CO¹³⁺ at a bond length of 0.5, lowest π state: a lower bound from the local energy, built term by term

An electron moves around two fixed nuclei on the z axis: A, of charge 8, at z = −0.25, and B, of charge 6, at z = 0.25. Its distances are a from A and b from B. E is the lowest level with angular momentum 1 about the z axis. In atomic units, without the constant Coulomb energy between A and B,
  H = −∇²/2 + V, with V = −8/a − 6/b.
A large variational calculation gives E ≈ −18.1710 (computed), and the continuum for this symmetry starts at 0. The task is to prove a lower bound without a basis set.

Use the prolate spheroidal coordinates λ = 2(a + b) and μ = 2(a − b), and let p = λ² − μ², so that λ ≥ 1, −1 ≤ μ ≤ 1 and V = 8μ/p − 56λ/p. The lowest state is unique and has no nodes beyond those that its symmetry forces, so it is χ times a function of λ and μ, where χ = x + iy. As ∇²χ = 0, ∇²(χf) = χΔf, where Δf = ∇²f + 2∇χ·∇f/χ. Then
  |∇λ|² = 16(λ² − 1)/p, |∇μ|² = 16(1 − μ²)/p, ∇λ·∇μ = 0, Δλ = 64λ/p, Δμ = −64μ/p.

The local energy of φ = χ exp(−S) is
  W = Hφ/φ = V + ΔS/2 − |∇S|²/2.
For any state ψ of this form, integration by parts gives ⟨ψ|H − W|ψ⟩ = ∫|∇ψ − ψ∇φ/φ|²/2 ≥ 0, so E ≥ inf W (Barta's inequality). Here S must be finite inside the region. It may have cusps, but no kink across a surface, which would add a delta function to W. W is concave in the coefficients of S, so optimizing them is a convex problem with one constraint for each configuration, and only a few constraints are active. Adding a multiple of f to S changes W at the rate Δf/2 − ∇S·∇f. It can raise the best bound by at most its coefficient times the sum of these rates, weighted by the active constraints' Lagrange multipliers. Limits are for ε → 0⁺. Where W diverges, the constraint is that its leading coefficient is not negative, and the rates are those of that coefficient. The rates use the printed coefficients. Multipliers and optimized values are only computed. The multipliers add up to 1, apart from those where W diverges, and negligible ones are left out. “Proved” means that W ≥ the bound, with its denominators cleared, was verified rigorously for all configurations by Bernstein subdivision. Proved bounds are rounded down, and the gaps and their percentages come from the bounds and E as printed.

Start with S = αλ + βμ, for which
  W = −8α²(λ² − 1)/p − 8β²(1 − μ²)/p + 8(4α − 7)λ/p + 8(1 − 4β)μ/p.
With β = 0.25 and α = 1.75, E ≥ −24.5 is proved, which leaves a gap of 6.3 to the computed E.
At the optimum, the active constraints are:
  (1) λ = 3, μ = 1 (on the axis, 0.50 from B): W = −8α² + 12α − 4β − 20, multiplier 1
  (2) λ = 1, μ = ε − 1 (at A): εW → 16α + 16β − 32, multiplier 0.62
  (3) λ = 1 + ε, μ = 1 (at B): εW → 16α − 16β − 24, multiplier 0.37
Constraint (1) lies on μ = 1, where
  W = −8α² + 8(1 − 4β)/(λ² − 1) + 8(4α − 7)λ/(λ² − 1).

Each new term comes from a scan of simple ones, with constants sized from the variational wave function. Every candidate in turn is added, with all the coefficients roughly optimized, and one is picked by how much of the gap it closes, with a penalty for a long Δf. The other candidates shown are sampled afterwards, favouring those that gain, but leaving out any that beat it or nearly tie. Pairs of the candidates shown are tried too, though some may be skipped. A pair is kept only if it looks clearly better than those tried that include the term picked and have no tiny coefficient. The search also tries dropping a term that it added earlier, or changing any constant in it. These tries are reported only when they are adopted.

Round 1. About 45 candidates are tried for a term γf, including these:
  f = ln(λ² + μ²), Δf = 32(2 + 3λ² + 3μ²)/(λ² + μ²)².
  f = ln(2 + λ + μ), Δf = (64(λ − μ)/(2 + λ + μ) + 16(μ² − λ²)/(2 + λ + μ)²)/p.
  f = 1/(1.3 − μ), Δf = (32(1 − μ²)/(1.3 − μ)³ − 64μ/(1.3 − μ)²)/p.
  f = 1/(4 + μ), Δf = (64μ/(4 + μ)² + 32(1 − μ²)/(4 + μ)³)/p.
  f = 1/(4 − μ), Δf = (32(1 − μ²)/(4 − μ)³ − 64μ/(4 − μ)²)/p.
One more from the sample is left out, because its weighted sum of rates is unreliable.
With all the coefficients optimized again:
  f | rates at (1), (2), (3) | weighted sum | best γ | bound
  ln(λ² + μ²) | −12, 0, 0 | −12 | no gain (meaning under about 1% of what is left to gain)
  ln(2 + λ + μ) | −3.6, 16, 0 | 6.3 | no gain
  1/(1.3 − μ) | −44, 3.0, −180 | −110 | −0.44 | −20.2
  1/(4 + μ) | 0.16, −1.8, 0.64 | −0.72 | −17 | −19.0
  1/(4 − μ) | −0.44, 0.64, −1.8 | −0.71 | −17 | −18.7
Keep 1/(4 − μ), so that S = αλ + βμ + γ/(4 − μ).
With γ = −18, β = 1.39 and α = 1.4, E ≥ −18.7 is proved, which leaves a gap of 0.53.
At the optimum, the active constraints are:
  (1) λ = 1.94, μ = 0.23 (0.43 from B): multiplier 0.82
  (2) λ = 1.93, μ = −1 (on the axis, 0.23 from A): multiplier 0.18
Constraint (2) lies on μ = −1, where
  W = −8α² + 8(100β + 4γ − 25)/(25(λ² − 1)) + 8(4α − 7)λ/(λ² − 1).

Round 2. About 45 candidates are tried for a term δf, including these:
  f = μ²/(5 + λ), Δf = (32(1 − 5μ²)/(5 + λ) − 64λμ²/(5 + λ)² + 32μ²(λ² − 1)/(5 + λ)³)/p.
  f = ln(5 + λ + μ), Δf = (64(λ − μ)/(5 + λ + μ) + 16(μ² − λ²)/(5 + λ + μ)²)/p.
  f = λ/(5 + λ), Δf = (64λ/(5 + λ) + 32(1 − 3λ²)/(5 + λ)² + 32(λ³ − λ)/(5 + λ)³)/p.
  f = λ/(2 + λ), Δf = (64λ/(2 + λ) + 32(1 − 3λ²)/(2 + λ)² + 32(λ³ − λ)/(2 + λ)³)/p.
  f = ln(3 − μ²), Δf = (32(5μ² − 1)/(3 − μ²) + 64(μ⁴ − μ²)/(3 − μ²)²)/p.
With all the coefficients optimized again:
  f | rates at (1), (2) | weighted sum | best δ | bound
  μ²/(5 + λ) | 0.43, −3.3 | −0.24 | −1.1 | −18.50
  ln(5 + λ + μ) | −0.50, 1.8 | −0.086 | −0.79 | −18.64
  λ/(5 + λ) | −0.17, −0.21 | −0.18 | −1.1 | −18.49
  λ/(2 + λ) | −0.38, −0.49 | −0.40 | −0.67 | −18.41
  ln(3 − μ²) | −1.0, 12 | 1.3 | 0.24 | −18.56
Keep λ/(2 + λ), so that S = αλ + βμ + γ/(4 − μ) + δλ/(2 + λ).
With δ = −0.67, γ = −18, β = 1.383 and α = 1.487, E ≥ −18.42 is proved, which leaves a gap of 0.25.
At the optimum, the active constraints are:
  (1) λ = 2.6, μ = 0.23 (0.59 from B): multiplier 0.65
  (2) λ = 1.44, μ = 0.23 (0.30 from B): multiplier 0.28
  (3) λ = 1.4, μ = −1 (on the axis, 0.10 from A): multiplier 0.07

Round 3. Try other constants in the term 1/(4 − μ), written as 1/(1 + k − μ):
  k = 0.5: −19.511
  k = 1: −18.952
  k = 10: −18.199
  k = 20: −18.209
Keep k = 10, so that S = αλ + βμ + γ/(11 − μ) + δλ/(2 + λ).
With δ = −0.7, γ = −307, β = 2.826 and α = 1.4766, E ≥ −18.201 is proved, which leaves a gap of 0.030.
At the optimum, the active constraints are:
  (1) λ = 2.56, μ = 0.38 (0.55 from B): multiplier 0.55
  (2) λ = 1.41, μ = −0.57 (0.21 from A): multiplier 0.22
  (3) λ = 2.6, μ = −0.6 (0.50 from A): multiplier 0.13
  (4) λ = 1.4, μ = 0.4 (0.25 from B): multiplier 0.1

Round 4. About 35 candidates are tried for a term ηf, including these:
  f = ln(0.5 + μ²), Δf = (32(1 − 5μ²)/(0.5 + μ²) + 64(μ⁴ − μ²)/(0.5 + μ²)²)/p.
  f = μ/λ, Δf = −32(μ/λ³ + 3μ/λ)/p.
  f = ln(2 − μ²), Δf = (32(5μ² − 1)/(2 − μ²) + 64(μ⁴ − μ²)/(2 − μ²)²)/p.
  f = μ⁶, Δf = 96(5μ⁴ − 9μ⁶)/p.
With all the coefficients optimized again:
  f | rates at (1), (2), (3), (4) | weighted sum | best η | bound
  ln(0.5 + μ²) | −0.67, −8.7, −2.7, −3.6 | −3.0 | −0.0058 | −18.1872
  μ/λ | −0.12, 7.5, −0.32, −7.1 | 0.83 | no gain
  ln(2 − μ²) | −0.46, −0.27, 0.15, −1.4 | −0.43 | −0.013 | −18.1939
  μ⁶ | 0.57, 7.6, 2.1, 2.4 | 2.5 | 0.0021 | −18.1945
Keep ln(0.5 + μ²), so that S = αλ + βμ + γ/(11 − μ) + δλ/(2 + λ) + η ln(0.5 + μ²).
With η = −0.006, δ = −0.7, γ = −292.3, β = 2.7067 and α = 1.4758, E ≥ −18.1875 is proved, which leaves a gap of 0.017.
At the optimum, the active constraints are:
  (1) λ = 2.59, μ = 0.13 (0.62 from B): multiplier 0.46
  (2) λ = 2.57, μ = −0.76 (0.45 from A): multiplier 0.19
  (3) λ = 1.41, μ = 0.37 (0.26 from B): multiplier 0.14
  (4) λ = 1.42, μ = 0.13 (0.32 from B): multiplier 0.11
  (5) λ = 1.42, μ = −0.75 (0.17 from A): multiplier 0.1

Round 5. About 35 candidates are tried for a term ζf, including these:
  f = ln(2 + μ), Δf = (16(μ² − 1)/(2 + μ)² − 64μ/(2 + μ))/p.
  f = μ/λ.
  f = 1/(2 − μ), Δf = (32(1 − μ²)/(2 − μ)³ − 64μ/(2 − μ)²)/p.
  f = μ²/(5 + λ).
  f = μ⁵, Δf = 320(μ³ − 2μ⁵)/p.
  f = ln(2 + λ + μ).
With all the coefficients optimized again:
  f | rates at (1), (2), (3), (4), (5) | weighted sum | best ζ | bound
  ln(2 + μ) | −0.80, 2.3, −3.7, −2.7, 9.4 | 0.19 | 0.047 | −18.1834
  μ/λ | −0.214, −0.200, −6.39, −3.12, 12.7 | −0.10 | no gain
  1/(2 − μ) | 0.027, 0.49, −1.0, 0.091, 2.0 | 0.18 | 0.080 | −18.1788
  μ²/(5 + λ) | 0.272, −0.433, 0.290, 1.06, −2.63 | −0.063 | no gain
  μ⁵ | 0.050, 0.68, 3.1, 0.17, 1.2 | 0.72 | 0.0025 | −18.1863
  ln(2 + λ + μ) | −2.06, −1.59, 0.911, 1.56, 10.0 | 0.049 | no gain
Keep 1/(2 − μ), so that S = αλ + βμ + γ/(11 − μ) + δλ/(2 + λ) + η ln(0.5 + μ²) + ζ/(2 − μ).
With ζ = 0.08, η = −0.005, δ = −0.703, γ = −305.7, β = 2.7988 and α = 1.47562, E ≥ −18.179 is proved, which leaves a gap of 0.0080.

In all, S = 1.47562λ + 2.7988μ − 305.7/(11 − μ) − 0.703λ/(2 + λ) − 0.005 ln(0.5 + μ²) + 0.08/(2 − μ)
gives E ≥ −18.179. The gap is 0.13% of the first one, and 0.044% of the binding energy. Optimized, all the terms give −18.1788, and leaving out one that was added earlier would give:
  without 1/(11 − μ): −18.68
  without λ/(2 + λ): −18.46
  without ln(0.5 + μ²): −18.191